An electron in a hexagonal nanocrystal with 24 facets

In nm, the crystal is cut out by x ≤ 4, x + z ≤ 6, 2x − z ≤ 7 and x + 2z ≤ 10, with their images under rotations by 60° about z. Bound the lowest eigenvalue λ of the continuum −∇² with hard walls, and the confinement energy 38.1λ/m meV for an effective mass of m = 0.067 electron masses.

Bounds are rounded outwards (lower ones down, upper ones up). Gaps, percentages and energies in meV come from the printed bounds.

facet | copies | corners | area | distance from (0, 0, 1) | copies×area/distance
x = 4 | 6 | (4, −4√3/3, 1), (4, 4√3/3, 1), (4, 4√3/3, 2), (4, −4√3/3, 2) | 8√3/3 | 4 | 4√3
x + z = 6 | 6 | (4, −4√3/3, 2), (4, 4√3/3, 2), (2, 2√3/3, 4), (2, −2√3/3, 4) | 4√6 | 5√2/2 | 48√3/5
2x − z = 7 | 6 | (0, 0, −7), (4, 4√3/3, 1), (4, −4√3/3, 1) | 16√15/3 | 8√5/5 | 20√3
x + 2z = 10 | 6 | (2, −2√3/3, 4), (2, 2√3/3, 4), (0, 0, 5) | 2√15/3 | 8√5/5 | 5√3/2

The volume is 64√3/3 + 40√3 + 256√3/3 + 32√3/3 = 472√3/3, and a ball of that volume has a lower level (Faber–Krahn), so λ ≥ 0.6101. A trial state that is constant on scaled copies of the surface gives λ ≤ π²Σ(area/distance)/(3×volume) ≈ π²×62.527/(3×272.51), at most 0.7549.

The section at height z has the area S = 49√3/2 + 7√3 z + √3 z²/2 for −7 ≤ z ≤ 1, 32√3 for 1 ≤ z ≤ 2, 72√3 − 24√3 z + 2√3 z² for 2 ≤ z ≤ 4 and 200√3 − 80√3 z + 8√3 z² for 4 ≤ z ≤ 5. By Faber–Krahn in the plane it costs at least V = (2.4048255…)²π/S, so the lowest level of −f″ + Vf is a lower bound. With each slab's least V, integrate −f″ + Vf = 0.559f downwards from f(5) = 0:

down to z | largest S | V ≥ | −f′/f
4.5 | 3.464 | 5.24 | 2.73
4 | 13.86 | 1.31 | 1.35
3.5 | 21.65 | 0.839 | 0.895
3 | 31.18 | 0.582 | 0.627
2.5 | 42.44 | 0.428 | 0.426
2 | 55.43 | 0.327 | 0.253
1.5 | 55.43 | 0.327 | 0.119
1 | 55.43 | 0.327 | 0.00061
0.5 | 55.43 | 0.327 | −0.118
0 | 48.71 | 0.372 | −0.226
−0.5 | 42.44 | 0.428 | −0.330
−1 | 36.59 | 0.496 | −0.434
−1.5 | 31.18 | 0.582 | −0.539
−2 | 26.20 | 0.693 | −0.644
−2.5 | 21.65 | 0.839 | −0.741
−3 | 17.54 | 1.03 | −0.799
−3.5 | 13.86 | 1.31 | −0.714
−4 | 10.61 | 1.71 | −0.280
−4.5 | 7.794 | 2.33 | 0.564
−5 | 5.413 | 3.35 | 1.39
−5.5 | 3.464 | 5.24 | 2.06
−6 | 1.949 | 9.32 | 2.91
−6.5 | 0.8660 | 20.9 | 4.49
−7 | 0.2165 | 83.9 | 9.13

With no node, λ ≥ 0.559. Among states even under x → −x and y → −y, Liu's Crouzeix–Raviart bound (12071 faces) puts the first two levels above 0.609 and 1.1. Given the second, Lehmann–Goerisch turns each Ritz upper bound into a lower one, here with polynomials on 81 tetrahedra:

degree | functions | lower | upper | gap/upper | time
2 | 97 | 0.633 | 0.676 | 6.4% | 20 ms
3 | 339 | 0.6571 | 0.6588 | 0.26% | 50 ms
4 | 818 | 0.65791 | 0.65828 | 0.056% | 0.1 s
6 | 2811 | 0.658119 | 0.658177 | 0.0088% | 0.4 s

With 0.658119 ≤ λ ≤ 0.658177, the energy is 374.243 to 374.277 meV, of which Faber–Krahn proves 93% and the slices 85%. The lowest level that is odd under x → −x lies in [1.3469, 1.3494], by the same method, so it is 391.6 to 393.2 meV higher.